A sum of squares for an Anderson impurity model on a graph of six sites and six bonds

The operator cᵢσ removes an electron of spin σ, with nᵢσ = c†ᵢσcᵢσ and nᵢ = nᵢ↑ + nᵢ↓. Summing over both spins, over all sites and over the bonds 1–2, 2–3, 3–4, 3–5, 3–6, 5–6, H = −Σ t(c†ᵢσcⱼσ + h.c.) + Σ U nᵢ↑nᵢ↓ + Σ ε nᵢ. There are N particles. Enclose the lowest eigenvalue E₀ for
  (a) t = 1; U = 4 on site 3 and 0 elsewhere; ε = −1 on site 3 and 0 elsewhere; N = 6
  (b) t = 2 on 1–2, 1 on 2–3, 5–6 and −1 elsewhere; U = 8 on site 3 and 0 elsewhere; ε = −3 on site 3 and 0 elsewhere; N = 5

Bounds are rounded outwards (lower ones down, upper ones up). Percentages come from the rounded numbers as printed.

(a) The aim is to write the energy as a constant plus squares A†A, whose means cannot be negative. H is unchanged by complex conjugation, ↑ ↔ ↓ and the site permutation (5 6). Average the ground state over the group that these generate, and write ≃ between operators that then have equal means. Then H ≃ −2n₃↑ − 4c†₁↑c₂↑ − 4c†₂↑c₃↑ − 4c†₃↑c₄↑ − 8c†₃↑c₅↑ − 4c†₅↑c₆↑ + 4n₃↑n₃↓. Take
  A₁ = 6c₂↑ − 10c₃↑ + 6c₄↑ + 11c₅↑ − 4c₆↑ − 6n₃↓c₃↑
    A₁†A₁ = 36n₂↑ + 100n₃↑ + 36n₄↑ + 121n₅↑ + 16n₆↑ + 156n₃↑n₃↓ − (60c†₂↑c₃↑ − 36c†₂↑c₄↑ − 66c†₂↑c₅↑ + 24c†₂↑c₆↑ + 60c†₃↑c₄↑ + 110c†₃↑c₅↑ − 40c†₃↑c₆↑ − 66c†₄↑c₅↑ + 24c†₄↑c₆↑ + 44c†₅↑c₆↑ + 36n₃↓c†₂↑c₃↑ + 36n₃↓c†₃↑c₄↑ + 66n₃↓c†₃↑c₅↑ − 24n₃↓c†₃↑c₆↑ + h.c.) ≃ 36n₂↑ + 100n₃↑ + 36n₄↑ + 137n₅↑ − 120c†₂↑c₃↑ + 72c†₂↑c₄↑ + 84c†₂↑c₅↑ − 120c†₃↑c₄↑ − 140c†₃↑c₅↑ + 84c†₄↑c₅↑ − 88c†₅↑c₆↑ + 156n₃↑n₃↓ − 72n₃↑c†₂↓c₃↓ − 72n₃↑c†₃↓c₄↓ − 84n₃↑c†₃↓c₅↓
  A₂ = c†₂↑ + c†₃↑ + c†₄↑ − n₃↓c†₃↑
    A₂†A₂ = 3 − n₂↑ − n₃↑ − n₃↓ − n₄↑ + n₃↑n₃↓ − (c†₂↑c₃↑ + c†₂↑c₄↑ + c†₃↑c₄↑ − n₃↓c†₂↑c₃↑ − n₃↓c†₃↑c₄↑ + h.c.) ≃ 3 − n₂↑ − 2n₃↑ − n₄↑ − 2c†₂↑c₃↑ − 2c†₂↑c₄↑ − 2c†₃↑c₄↑ + n₃↑n₃↓ + 2n₃↑c†₂↓c₃↓ + 2n₃↑c†₃↓c₄↓
  A₃ = c†₂↑ + 4c†₃↑ + c†₄↑ + 3c†₅↑ + 3c†₆↑ − n₃↓c†₃↑
    A₃†A₃ = 36 − n₂↑ − 16n₃↑ − 7n₃↓ − n₄↑ − 9n₅↑ − 9n₆↑ + 7n₃↑n₃↓ − (4c†₂↑c₃↑ + c†₂↑c₄↑ + 3c†₂↑c₅↑ + 3c†₂↑c₆↑ + 4c†₃↑c₄↑ + 12c†₃↑c₅↑ + 12c†₃↑c₆↑ + 3c†₄↑c₅↑ + 3c†₄↑c₆↑ + 9c†₅↑c₆↑ − n₃↓c†₂↑c₃↑ − n₃↓c†₃↑c₄↑ − 3n₃↓c†₃↑c₅↑ − 3n₃↓c†₃↑c₆↑ + h.c.) ≃ 36 − n₂↑ − 23n₃↑ − n₄↑ − 18n₅↑ − 8c†₂↑c₃↑ − 2c†₂↑c₄↑ − 12c†₂↑c₅↑ − 8c†₃↑c₄↑ − 48c†₃↑c₅↑ − 12c†₄↑c₅↑ − 18c†₅↑c₆↑ + 7n₃↑n₃↓ + 2n₃↑c†₂↓c₃↓ + 2n₃↑c†₃↓c₄↓ + 12n₃↑c†₃↓c₅↓
Let W = A₁†A₁ + 29A₂†A₂ + 7A₃†A₃, and compare it with the energy term by term:
operator | coefficient in W | in 60H
c†₁↑c₂↑ | 0 | −240
c†₂↑c₃↑ | −120 + 29·(−2) + 7·(−8) = −234 | −240
c†₃↑c₄↑ | −120 + 29·(−2) + 7·(−8) = −234 | −240
c†₃↑c₅↑ | −140 + 7·(−48) = −476 | −480
c†₅↑c₆↑ | −88 + 7·(−18) = −214 | −240
n₃↑n₃↓ | 156 + 29 + 7·7 = 234 | 240
n₃↑ | 100 + 29·(−2) + 7·(−23) = −119 | −120
n₂↑ | 36 + 29·(−1) + 7·(−1) = 0 | 0
c†₂↑c₄↑ | 72 + 29·(−2) + 7·(−2) = 0 | 0
c†₂↑c₅↑ | 84 + 7·(−12) = 0 | 0
n₃↑c†₂↓c₃↓ | −72 + 29·2 + 7·2 = 0 | 0
n₄↑ | 36 + 29·(−1) + 7·(−1) = 0 | 0
c†₄↑c₅↑ | 84 + 7·(−12) = 0 | 0
n₃↑c†₃↓c₄↓ | −72 + 29·2 + 7·2 = 0 | 0
n₅↑ | 137 + 7·(−18) = 11 | 0
n₃↑c†₃↓c₅↓ | −84 + 7·12 = 0 | 0
1 | 29·3 + 7·36 = 339 | 0
So 60H ≃ W − 339 − n₃↑ − 11n₅↑ − 240c†₁↑c₂↑ − 6c†₂↑c₃↑ − 6c†₃↑c₄↑ − 4c†₃↑c₅↑ − 26c†₅↑c₆↑ + 6n₃↑n₃↓. As ⟨W⟩ ≥ 0 and products of n's have means in [0, 1] and the other terms in [−½, ½], E₀ ≥ (−339 − 1 − 11 − 120 − 3 − 3 − 2 − 13)/60 = −41/5 = −8.2.

For an upper bound, fill the orthogonal orbitals (1, 1, 1, −1, 2, 2), (2, 2, 0, 0, −1, −1) and (0, 0, 1, 1, 0, 0) with both spins. Then γᵢⱼ = ⟨c†ᵢcⱼ⟩ for one spin is the sum of vᵢvⱼ/|v|² over the orbitals v, so γ₁₁ = γ₂₂ = γ₁₂ = 29/60, γ₃₃ = γ₄₄ = 7/12, γ₅₅ = γ₆₆ = γ₅₆ = 13/30, γ₂₃ = 1/12, γ₃₄ = 5/12, γ₃₅ = γ₃₆ = 1/6. By Wick's theorem, ⟨nᵢnⱼ⟩ = γᵢᵢγⱼⱼ − γᵢⱼ², without the last term for opposite spins, so ⟨n₃↑n₃↓⟩ = 49/144. This gives −4·(29/60) − 4·(1/12) − 4·(5/12) − 8·(1/6) − 4·(13/30) = −7 from the hopping, 4·(49/144) = 49/36 from the interaction and −2·(7/12) = −7/6 from the site terms. So ⟨H⟩ = −245/36 ≤ −6.8055.

Hence −8.2 ≤ E₀ ≤ −6.8055, a gap of 20% of the energy that the trial state gains by hopping (7). Numerically (uncertified) E₀ ≈ −7.5998, so the upper bound has 57% of the slack.

(b) Average as before. Then H ≃ −6n₃↑ − 8c†₁↑c₂↑ − 4c†₂↑c₃↑ + 4c†₃↑c₄↑ + 8c†₃↑c₅↑ − 4c†₅↑c₆↑ + 8n₃↑n₃↓. Take
  A₁ = 3c₃↑ + 3c₄↑ + 2c₆↑ + n₃↓c₃↑
    A₁†A₁ = 9n₃↑ + 9n₄↑ + 4n₆↑ + 7n₃↑n₃↓ + (9c†₃↑c₄↑ + 6c†₃↑c₆↑ + 6c†₄↑c₆↑ + 3n₃↓c†₃↑c₄↑ + 2n₃↓c†₃↑c₆↑ + h.c.) ≃ 9n₃↑ + 9n₄↑ + 4n₅↑ + 18c†₃↑c₄↑ + 12c†₃↑c₅↑ + 12c†₄↑c₅↑ + 7n₃↑n₃↓ + 6n₃↑c†₃↓c₄↓ + 4n₃↑c†₃↓c₅↓
  A₂ = 5c₁↑ − 5c₂↑ + 2c₃↑
    A₂†A₂ = 25n₁↑ + 25n₂↑ + 4n₃↑ − (25c†₁↑c₂↑ − 10c†₁↑c₃↑ + 10c†₂↑c₃↑ + h.c.) ≃ 25n₁↑ + 25n₂↑ + 4n₃↑ − 50c†₁↑c₂↑ + 20c†₁↑c₃↑ − 20c†₂↑c₃↑
  A₃ = 3c†₁↑ + 3c†₂↑ + 2c†₃↑
    A₃†A₃ = 22 − 9n₁↑ − 9n₂↑ − 4n₃↑ − (9c†₁↑c₂↑ + 6c†₁↑c₃↑ + 6c†₂↑c₃↑ + h.c.) ≃ 22 − 9n₁↑ − 9n₂↑ − 4n₃↑ − 18c†₁↑c₂↑ − 12c†₁↑c₃↑ − 12c†₂↑c₃↑
  A₄ = 8c†₃↑ − 2c†₄↑ − 4c†₅↑ − 4c†₆↑ − 5n₃↓c†₃↑
    A₄†A₄ = 100 − 64n₃↑ − 55n₃↓ − 4n₄↑ − 16n₅↑ − 16n₆↑ + 55n₃↑n₃↓ + (16c†₃↑c₄↑ + 32c†₃↑c₅↑ + 32c†₃↑c₆↑ − 8c†₄↑c₅↑ − 8c†₄↑c₆↑ − 16c†₅↑c₆↑ − 10n₃↓c†₃↑c₄↑ − 20n₃↓c†₃↑c₅↑ − 20n₃↓c†₃↑c₆↑ + h.c.) ≃ 100 − 119n₃↑ − 4n₄↑ − 32n₅↑ + 32c†₃↑c₄↑ + 128c†₃↑c₅↑ − 32c†₄↑c₅↑ − 32c†₅↑c₆↑ + 55n₃↑n₃↓ − 20n₃↑c†₃↓c₄↓ − 80n₃↑c†₃↓c₅↓
  A₅ = n₅↓ − c†₅↓c₆↓ (a G condition, as squares of one-body operators are called)
    A₅†A₅ = n₅↓ + n₆↓ − n₅↓n₆↓ − (c†₅↓c₆↓ + h.c.) ≃ 2n₅↑ − 2c†₅↑c₆↑ − n₅↑n₆↑
  A₆ = 2c†₃↑c₆↑ + 5n₃↑n₃↓
    A₆†A₆ = 4n₆↑ + 25n₃↑n₃↓ − 4n₃↑n₆↑ + (10n₃↓c†₃↑c₆↑ + h.c.) ≃ 4n₅↑ + 25n₃↑n₃↓ − 4n₃↑n₅↑ + 20n₃↑c†₃↓c₅↓
  (Σn − 5) ≃ −5 + 2n₁↑ + 2n₂↑ + 2n₃↑ + 2n₄↑ + 4n₅↑, whose mean is 0
Let W = 8A₁†A₁ + 6A₂†A₂ + 10A₃†A₃ + 3A₄†A₄ + 72A₅†A₅ + 10A₆†A₆ − 30(Σn − 5):
operator | in W | in 60H
c†₁↑c₂↑ | 6·(−50) + 10·(−18) = −480 | −480
c†₂↑c₃↑ | 6·(−20) + 10·(−12) = −240 | −240
c†₃↑c₄↑ | 8·18 + 3·32 = 240 | 240
c†₃↑c₅↑ | 8·12 + 3·128 = 480 | 480
c†₅↑c₆↑ | 3·(−32) + 72·(−2) = −240 | −240
n₃↑n₃↓ | 8·7 + 3·55 + 10·25 = 471 | 480
n₃↑ | 8·9 + 6·4 + 10·(−4) + 3·(−119) − 30·2 = −361 | −360
n₄↑ | 8·9 + 3·(−4) − 30·2 = 0 | 0
c†₄↑c₅↑ | 8·12 + 3·(−32) = 0 | 0
n₃↑c†₃↓c₄↓ | 8·6 + 3·(−20) = −12 | 0
n₅↑ | 8·4 + 3·(−32) + 72·2 + 10·4 − 30·4 = 0 | 0
n₃↑c†₃↓c₅↓ | 8·4 + 3·(−80) + 10·20 = −8 | 0
n₁↑ | 6·25 + 10·(−9) − 30·2 = 0 | 0
c†₁↑c₃↑ | 6·20 + 10·(−12) = 0 | 0
n₂↑ | 6·25 + 10·(−9) − 30·2 = 0 | 0
n₅↑n₆↑ | 72·(−1) = −72 | 0
n₃↑n₅↑ | 10·(−4) = −40 | 0
1 | 10·22 + 3·100 − 30·(−5) = 670 | 0
So 60H ≃ W − 670 + n₃↑ + 9n₃↑n₃↓ + 40n₃↑n₅↑ + 72n₅↑n₆↑ + 12n₃↑c†₃↓c₄↓ + 8n₃↑c†₃↓c₅↓. Thus E₀ ≥ (−670 − 6 − 4)/60 = −34/3 ≥ −11.3334.

For an upper bound, take the product (unnormalized; a ket lists its sites' occupations 0, ↑, ↓ or 2, and its own creation operators stand in the order of those sites, ↑ before ↓):
  |20⟩ + |↑↓⟩ − |↓↑⟩ + |02⟩ on sites 1 and 2, with ⟨c†₁↑c₂↑⟩ = ⟨c†₁↓c₂↓⟩ = 1/2
  5|↑↑↓0⟩ + 5|↑↑0↓⟩ − 5|↑020⟩ − 5|↑0↑↓⟩ + 5|↑0↓↑⟩ − 5|↑002⟩ − 6|↓↑↑0⟩ − 6|↓↑0↑⟩ + 4|0↑20⟩ + 4|0↑↑↓⟩ − 4|0↑↓↑⟩ + 4|0↑02⟩ on sites 3, 4, 5 and 6, with ⟨c†₃↑c₄↑⟩ = −40/143, ⟨c†₃↓c₄↓⟩ = ⟨n₃↑n₃↓⟩ = 0, ⟨c†₃↑c₅↑⟩ = ⟨c†₃↑c₆↑⟩ = −20/143, ⟨c†₃↓c₅↓⟩ = ⟨c†₃↓c₆↓⟩ = −24/143, ⟨c†₅↑c₆↑⟩ = 59/143, ⟨c†₅↓c₆↓⟩ = 107/286, ⟨n₃↑⟩ = 75/143, ⟨n₃↓⟩ = 36/143
The blocks are created one after another. Between two of them, hopping has mean 0, and densities are independent. This gives −8·(1/2) + 2·(−40/143) + 4·(−20/143) + 4·(−24/143) − 2·(59/143) − 2·(107/286) = −81/11 from the hopping, 0 from the interaction and −3·(75/143) − 3·(36/143) = −333/143 from the site terms. So ⟨H⟩ = −126/13 ≤ −9.6923.

Hence −11.3334 ≤ E₀ ≤ −9.6923, a gap of 22% of the energy that the trial state gains by hopping (7.364). Numerically E₀ ≈ −10.5190, so the upper bound has 50% of the slack.